An exotic atom with two p̄, three π⁻ and one μ⁻ around a charge 6

Two p̄, three π⁻ and one μ⁻, with masses rounded to 9, 4/3 and 1, move in the continuum around a fixed point charge, with Coulomb forces alone: H = Σ (pᵢ²/(2mᵢ) − 6/rᵢ) + Σ 1/rᵢⱼ. The p̄ are spin-½ fermions. The π⁻ are bosons. Bound the lowest energy E.

Final and intermediate bounds are rounded outwards (lower ones down, upper ones up). Gaps come from the printed bounds.

1. No repulsion. The 1s orbitals have exponents 54, 8 and 6 and energies −162, −24 and −18, so E ≥ −2·162 − 3·24 − 18 = −414.

2. Pair projections. By Cauchy–Schwarz, 1/rᵢⱼ is at least 1/⟨rᵢⱼ⟩ times the projector on both being in 1s. For 1s exponents a and b, ⟨r⟩ = 3/(2a) + 3/(2b) − (3a² + 7ab + 3b²)/(2(a + b)³). With lengths in units of 1/6:
p̄p̄: ⟨r⟩ = 35/(16·9) ≤ 0.2431, and 6/0.2431 ≥ 24.68
p̄π⁻: ⟨r⟩ = 3/18 + 3/(8/3) − (3·9² + 7·9·(4/3) + 3·(4/3)²)/(2·(31/3)³) ≤ 1.142, and 6/1.142 ≥ 5.25
p̄μ⁻: ⟨r⟩ = 3/18 + 3/2 − (3·9² + 7·9 + 3·1²)/(2·10³) ≤ 1.513, and 6/1.513 ≥ 3.96
π⁻π⁻: ⟨r⟩ = 35/(16·(4/3)) ≤ 1.641, and 6/1.641 ≥ 3.65
π⁻μ⁻: ⟨r⟩ = 3/(8/3) + 3/2 − (3·(4/3)² + 7·(4/3) + 3·1²)/(2·(7/3)³) ≤ 1.930, and 6/1.930 ≥ 3.10
Leaving 1s costs at least 121.5 for p̄, 18 for π⁻ and 13.5 for μ⁻. The projectors commute, so it's enough to list the extra energy by how many of each species stay in 1s:
(2, 3, 1): 24.68 + 6·5.25 + 2·3.96 + 3·3.65 + 3·3.10 = 84.35
(2, 3, 0): 13.5 + 24.68 + 6·5.25 + 3·3.65 = 80.63
(2, 2, 1): 18 + 24.68 + 4·5.25 + 2·3.96 + 3.65 + 2·3.10 = 81.45
(2, 2, 0): 18 + 13.5 + 24.68 + 4·5.25 + 3.65 = 80.83
(2, 1, 1): 2·18 + 24.68 + 2·5.25 + 2·3.96 + 3.10 = 82.2
(2, 1, 0): 2·18 + 13.5 + 24.68 + 2·5.25 = 84.68
(2, 0, 1): 3·18 + 24.68 + 2·3.96 = 86.6
(2, 0, 0): 3·18 + 13.5 + 24.68 = 92.18
(1, 3, 1): 121.5 + 3·5.25 + 3.96 + 3·3.65 + 3·3.10 = 161.46
In all other cases the excitations alone cost more than the first row. The least is at (2, 3, 0), so E ≥ −414 + 80.63 ≥ −333.4.

3. A trial state. The orbital e^(−ar) has ⟨p²⟩ = a² and ⟨1/r⟩ = a, and repels e^(−br) by ab(a² + 3ab + b²)/(a + b)³. Use e^(−51r) for p̄, e^(−4.4r) for π⁻ and e^(−2r) for μ⁻, with opposite spins for the two p̄.
p̄: 51²/18 − 6·51 = −161.5
π⁻: 4.4²/(8/3) − 6·4.4 ≤ −19.1
μ⁻: 2²/2 − 6·2 = −10
p̄p̄: ⟨1/r⟩ = 5·51/8 ≤ 31.88
p̄π⁻: ⟨1/r⟩ = 51·4.4·(51² + 3·51·4.4 + 4.4²)/55.4³ ≤ 4.35
p̄μ⁻: ⟨1/r⟩ = 51·2·(51² + 3·51·2 + 2²)/53³ ≤ 2.00
π⁻π⁻: ⟨1/r⟩ = 5·4.4/8 = 2.75
π⁻μ⁻: ⟨1/r⟩ = 4.4·2·(4.4² + 3·4.4·2 + 2²)/6.4³ ≤ 1.68
E ≤ −2·161.5 − 3·19.1 − 10 + 31.88 + 6·4.35 + 2·2.00 + 3·2.75 + 3·1.68 ≤ −315.0.

Result: −333.4 ≤ E ≤ −315.0. The gap is 18.6% of the trial energy's rise above step 1, 99. The trial orbitals correspond to charges of about 5.67 for p̄, 3.30 for π⁻ and 2.00 for μ⁻. Step 2 is limited by the escape of one μ⁻ from 1s, which saves 3.72 against (2, 3, 1).

Second case. Two p̄, three π⁻ and one μ⁻, with masses rounded to 9, 4/3 and 1, move in the continuum around a fixed point charge, with Coulomb forces alone: H = Σ (pᵢ²/(2mᵢ) − 12/rᵢ) + Σ 1/rᵢⱼ.

1. No repulsion. The 1s orbitals have exponents 108, 16 and 12 and energies −648, −96 and −72, so E ≥ −2·648 − 3·96 − 72 = −1656.

2. Pair projections. With lengths in units of 1/12:
p̄p̄: ⟨r⟩ = 35/(16·9) ≤ 0.2431, and 12/0.2431 ≥ 49.36
p̄π⁻: ⟨r⟩ = 3/18 + 3/(8/3) − (3·9² + 7·9·(4/3) + 3·(4/3)²)/(2·(31/3)³) ≤ 1.142, and 12/1.142 ≥ 10.50
p̄μ⁻: ⟨r⟩ = 3/18 + 3/2 − (3·9² + 7·9 + 3·1²)/(2·10³) ≤ 1.513, and 12/1.513 ≥ 7.93
π⁻π⁻: ⟨r⟩ = 35/(16·(4/3)) ≤ 1.641, and 12/1.641 ≥ 7.31
π⁻μ⁻: ⟨r⟩ = 3/(8/3) + 3/2 − (3·(4/3)² + 7·(4/3) + 3·1²)/(2·(7/3)³) ≤ 1.930, and 12/1.930 ≥ 6.21
Leaving 1s costs at least 486 for p̄, 72 for π⁻ and 54 for μ⁻.
(2, 3, 1): 49.36 + 6·10.50 + 2·7.93 + 3·7.31 + 3·6.21 = 168.78
(2, 3, 0): 54 + 49.36 + 6·10.50 + 3·7.31 = 188.29
(2, 2, 1): 72 + 49.36 + 4·10.50 + 2·7.93 + 7.31 + 2·6.21 = 198.95
(2, 2, 0): 72 + 54 + 49.36 + 4·10.50 + 7.31 = 224.67
(2, 1, 1): 2·72 + 49.36 + 2·10.50 + 2·7.93 + 6.21 = 236.43
(1, 3, 1): 486 + 3·10.50 + 7.93 + 3·7.31 + 3·6.21 = 565.99
In all other cases the excitations alone cost more than the first row. The least is at (2, 3, 1), so E ≥ −1656 + 168.78 ≥ −1487.3.

3. A trial state. Use e^(−105r) for p̄, e^(−12r) for π⁻ and e^(−9r) for μ⁻, with opposite spins for the two p̄.
p̄: 105²/18 − 12·105 = −647.5
π⁻: 12²/(8/3) − 12·12 = −90
μ⁻: 9²/2 − 12·9 = −67.5
p̄p̄: ⟨1/r⟩ = 5·105/8 ≤ 65.63
p̄π⁻: ⟨1/r⟩ = 105·12·(105² + 3·105·12 + 12²)/117³ ≤ 11.77
p̄μ⁻: ⟨1/r⟩ = 105·9·(105² + 3·105·9 + 9²)/114³ ≤ 8.90
π⁻π⁻: ⟨1/r⟩ = 5·12/8 = 7.5
π⁻μ⁻: ⟨1/r⟩ = 12·9·(12² + 3·12·9 + 9²)/21³ ≤ 6.41
E ≤ −2·647.5 − 3·90 − 67.5 + 65.63 + 6·11.77 + 2·8.90 + 3·7.5 + 3·6.41 ≤ −1436.7.

Result: −1487.3 ≤ E ≤ −1436.7. The gap is 23.1% of the trial energy's rise above step 1, 219.3. The trial orbitals correspond to charges of about 11.7 for p̄, 9.00 for π⁻ and 9.00 for μ⁻.

Third case. Two p̄, three π⁻ and one μ⁻, with masses rounded to 9, 4/3 and 1, move in the continuum around a fixed point charge, with Coulomb forces alone: H = Σ (pᵢ²/(2mᵢ) − 20/rᵢ) + Σ 1/rᵢⱼ.

1. No repulsion. The 1s orbitals have exponents 180, 80/3 and 20 and energies −1800, −800/3 and −200, so E ≥ −2·1800 − 3·(800/3) − 200 = −4600.

2. Pair projections. With lengths in units of 1/20:
p̄p̄: ⟨r⟩ = 35/(16·9) ≤ 0.2431, and 20/0.2431 ≥ 82.27
p̄π⁻: ⟨r⟩ = 3/18 + 3/(8/3) − (3·9² + 7·9·(4/3) + 3·(4/3)²)/(2·(31/3)³) ≤ 1.142, and 20/1.142 ≥ 17.51
p̄μ⁻: ⟨r⟩ = 3/18 + 3/2 − (3·9² + 7·9 + 3·1²)/(2·10³) ≤ 1.513, and 20/1.513 ≥ 13.21
π⁻π⁻: ⟨r⟩ = 35/(16·(4/3)) ≤ 1.641, and 20/1.641 ≥ 12.18
π⁻μ⁻: ⟨r⟩ = 3/(8/3) + 3/2 − (3·(4/3)² + 7·(4/3) + 3·1²)/(2·(7/3)³) ≤ 1.930, and 20/1.930 ≥ 10.36
Leaving 1s costs at least 1350 for p̄, 200 for π⁻ and 150 for μ⁻.
(2, 3, 1): 82.27 + 6·17.51 + 2·13.21 + 3·12.18 + 3·10.36 = 281.37
(2, 3, 0): 150 + 82.27 + 6·17.51 + 3·12.18 = 373.87
(2, 2, 1): 200 + 82.27 + 4·17.51 + 2·13.21 + 12.18 + 2·10.36 = 411.63
(1, 3, 1): 1350 + 3·17.51 + 13.21 + 3·12.18 + 3·10.36 = 1483.36
In all other cases the excitations alone cost more than the first row. The least is at (2, 3, 1), so E ≥ −4600 + 281.37 ≥ −4318.7.

3. A trial state. Use e^(−177r) for p̄, e^(−23r) for π⁻ and e^(−17r) for μ⁻, with opposite spins for the two p̄.
p̄: 177²/18 − 20·177 = −1799.5
π⁻: 23²/(8/3) − 20·23 ≤ −261.6
μ⁻: 17²/2 − 20·17 = −195.5
p̄p̄: ⟨1/r⟩ = 5·177/8 ≤ 110.63
p̄π⁻: ⟨1/r⟩ = 177·23·(177² + 3·177·23 + 23²)/200³ ≤ 22.43
p̄μ⁻: ⟨1/r⟩ = 177·17·(177² + 3·177·17 + 17²)/194³ ≤ 16.76
π⁻π⁻: ⟨1/r⟩ = 5·23/8 ≤ 14.38
π⁻μ⁻: ⟨1/r⟩ = 23·17·(23² + 3·23·17 + 17²)/40³ ≤ 12.17
E ≤ −2·1799.5 − 3·261.6 − 195.5 + 110.63 + 6·22.43 + 2·16.76 + 3·14.38 + 3·12.17 ≤ −4220.9.

Result: −4318.7 ≤ E ≤ −4220.9. The gap is 25.8% of the trial energy's rise above step 1, 379.1. The trial orbitals correspond to charges of about 19.7 for p̄, 17.3 for π⁻ and 17.0 for μ⁻.